Two-sided bounds for a Dirac particle in the cut-off Coulomb potential

In the continuum in three dimensions (ħ = c = 1, unit mass), the radial Dirac equations are G′ + κG/r = (1 + E − V)F and F′ − κF/r = (1 − E + V)G, with V = −2/(r + 1). Bound the lowest level above −1 for κ = −3 (3d5/2), κ = 2 (3d3/2) and κ = −4 (4f7/2). Errors are relative to the binding energy 1 − E.

Bounds are rounded outwards (lower ones down, upper ones up). Errors come from the printed numbers.

Eliminating F shows that Q = ∫[(G′ + κG/r)²/(1 + E − V) + (1 − E + V)G²] dr vanishes on an eigenfunction. Its denominator is positive for E > −1, as V ≤ 0. Completing the square with any guess y(r) for −F/G gives Q ≥ ∫(1 + y²)(L − E)G² dr, where L = V + (1 − y² + y′ − 2κy/r)/(1 + y²). So E ≥ inf L. Since Q falls as E rises, any G with Q < 0 at a trial energy under 1 puts a level below it (Talman's minimax). Averages are taken in G². From a simple start, and with coefficients from convex optimization, each step adds the term that does best and can be rounded and proved in interval arithmetic, with near ties going to the shorter formula. A few of the others, picked by rank, are compared with it, using unrounded and uncertified optima. The tables give L at a few radii, the lower bound's error, and the time to round and prove it. Errors are measured from the middle of a validated node count's interval.

Take κ = −3 (3d5/2). As V ≥ −2/r, E ≥ √(1 − (2/3)²) ≥ 0.745 (58%).
1. With y = 0.25, L = V + (0.9375 + 1.5/r)/1.0625 ≥ 0.8312, tightest at r ≈ 5.3.
2. Adding r/√(25 + r²) removes 94% of the error. That gain would be 99.8% as large with r/(1 + r²) and 58% with e^(−0.1r). With y = 0.152 + 0.124r/√(25 + r²), y′ + 6y/r = 0.912/r + 0.124(175 + 6r²)/(25 + r²)^(3/2) and L ≥ 0.83804, tightest at r ≈ 3.5 and 7.5.
3. Adding r/(1 + r) removes 76% of the error. That gain would be 56% as large with 1/(2 + r) and 8.7% with 1/(10 + r). The constant drops out. With y = 0.025r/√(25 + r²) + 0.26533r/(1 + r), y′ + 6y/r = 0.025(175 + 6r²)/(25 + r²)^(3/2) + 0.26533(7 + 6r)/(1 + r)² and L ≥ 0.8384, tightest at r ≈ 2.4 and 7.1.
4. Adding r/(2 + r) removes 90% of the error. That gain would be 87% as large with r/√(400 + r²) and under 1% with a constant. With y = 0.0032r/√(25 + r²) + 0.2316r/(1 + r) + 0.060856r/(2 + r), y′ + 6y/r = 0.0032(175 + 6r²)/(25 + r²)^(3/2) + 0.2316(7 + 6r)/(1 + r)² + 0.121712(7 + 3r)/(2 + r)² and L ≥ 0.838503, tightest at r ≈ 2.8 and 6.6.
A node count gives 0.83851430 < E < 0.83851431.
step | L(2) | L(4.2) | L(6.4) | L(9.2) | L(10) | error | time
1 | 0.9216 | 0.8339 | 0.8327 | 0.8397 | 0.8417 | 4.5% | 20 ms
2 | 0.8487 | 0.83821 | 0.83815 | 0.83828 | 0.83850 | 0.29% | 0.1 s
3 | 0.83850 | 0.83856 | 0.83842 | 0.83852 | 0.83861 | 0.071% | 0.2 s
4 | 0.838549 | 0.838511 | 0.838503 | 0.838520 | 0.838532 | 0.0070% | 0.3 s
G = r³ e^(−0.52r) has ⟨V⟩ ≈ −0.28879587 and ⟨0.52²/(1.838585 − V)⟩ ≈ 0.12738070, whose sum is below −0.161415, so E ≤ 0.838585 (0.044%). G = r^3.16 e^(−0.55r) has ⟨V⟩ ≈ −0.2901557034 and ⟨(0.16/r − 0.55)²/(1.838515 − V)⟩ ≈ 0.1286701817, whose sum is below −0.161485, so E ≤ 0.838515 (0.00043%). The Schrödinger equation gives about 0.84485, rest mass included, which these bounds exclude even without the node count.

Take κ = 2 (3d3/2).
1. With y = −1.3/r + 0.08, y′ − 4y/r = 6.5/r² − 0.32/r and L ≥ 0.792, tightest at r ≈ 4.5.
2. Adding 1/(2 + r) removes 99.8% of the error. That gain would be 98% as large with r/(1 + r). With y = −1.303/r + 0.305 − 1.69168/(2 + r), y′ − 4y/r = 6.515/r² − 1.22/r + 1.69168(8 + 5r)/(r(2 + r)²) and L ≥ 0.827039, tightest at r ≈ 2.7 and 6.2.
3. Adding r/(4 + r²) removes 75% of the error. That gain would be 99% as large with r/√(1 + r²). With y = −1.28/r + 0.307153 − 1.79/(2 + r) + 0.04232r/(4 + r²), y′ − 4y/r = 6.4/r² − 1.228612/r + 1.79(8 + 5r)/(r(2 + r)²) − 0.04232(12 + 5r²)/(4 + r²)² and L ≥ 0.827083, tightest at r ≈ 2.2 and 4.8.
A node count gives 0.82709748 < E < 0.82709750.
step | L(2) | L(3.6) | L(5.7) | L(8.4) | L(10) | error | time
1 | 0.949 | 0.801 | 0.799 | 0.830 | 0.846 | 20% | 80 ms
2 | 0.827242 | 0.827066 | 0.827043 | 0.827094 | 0.827184 | 0.034% | 0.2 s
3 | 0.827089 | 0.827088 | 0.827084 | 0.827083 | 0.827085 | 0.0084% | 0.4 s
G = r³ e^(−0.57r) has ⟨V⟩ ≈ −0.311709396 and ⟨(5/r − 0.57)²/(1.827105 − V)⟩ ≈ 0.138813347, whose sum is below −0.172895, so E ≤ 0.827105 (0.0043%). G = r^2.97 e^(−0.567r) has ⟨V⟩ ≈ −0.312857775 and ⟨(4.97/r − 0.567)²/(1.827099 − V)⟩ ≈ 0.139955951, whose sum is below −0.172901, so E ≤ 0.827099 (0.00087%).

Take κ = −4 (4f7/2). As V ≥ −2/r, E ≥ √(1 − (2/4)²) ≥ 0.866 (30%).
1. With y = 0.21, L = V + (0.9559 + 1.68/r)/1.0441 ≥ 0.8942, tightest at r ≈ 8.7.
2. Adding r/(4 + r²) removes 98% of the error. That gain would be 94% as large with r/(2 + r). With y = 0.2322 − 0.2395r/(4 + r²), y′ + 8y/r = 1.8576/r − 0.2395(36 + 7r²)/(4 + r²)² and L ≥ 0.896697, tightest at r ≈ 6.4 and 12.
3. Adding e^(−r) removes 89% of the error. That gain would be 85% as large with r/(1 + r). With y = 0.23235 − 0.24326r/(4 + r²) − 0.1397e^(−r), y′ + 8y/r = 1.8588/r − 0.24326(36 + 7r²)/(4 + r²)² + 0.1397(r − 8)e^(−r)/r and L ≥ 0.8967523, tightest at r ≈ 6.9 and 13.
A node count gives 0.89675922 < E < 0.89675923.
step | L(4) | L(6.9) | L(10) | L(14) | L(20) | error | time
1 | 0.9178 | 0.8956 | 0.8946 | 0.8971 | 0.9007 | 2.5% | 20 ms
2 | 0.897739 | 0.896700 | 0.896704 | 0.896703 | 0.896766 | 0.060% | 0.2 s
3 | 0.8967746 | 0.8967523 | 0.8967563 | 0.8967536 | 0.8967912 | 0.0067% | 0.3 s
G = r⁴ e^(−0.43r) has ⟨V⟩ ≈ −0.19183127 and ⟨0.43²/(1.896775 − V)⟩ ≈ 0.08860538, whose sum is below −0.103225, so E ≤ 0.896775 (0.015%). G = r^4.11 e^(−0.445r) has ⟨V⟩ ≈ −0.1931292820 and ⟨(0.11/r − 0.445)²/(1.89676 − V)⟩ ≈ 0.0898885661, whose sum is below −0.10324, so E ≤ 0.89676 (0.00075%).

Without the node counts, the best bounds above put E(2) − E(−3) between −0.011432 and −0.011404, which fixes the sign of this spin–orbit splitting, and E(−4) − E(2) between 0.069653 and 0.069677.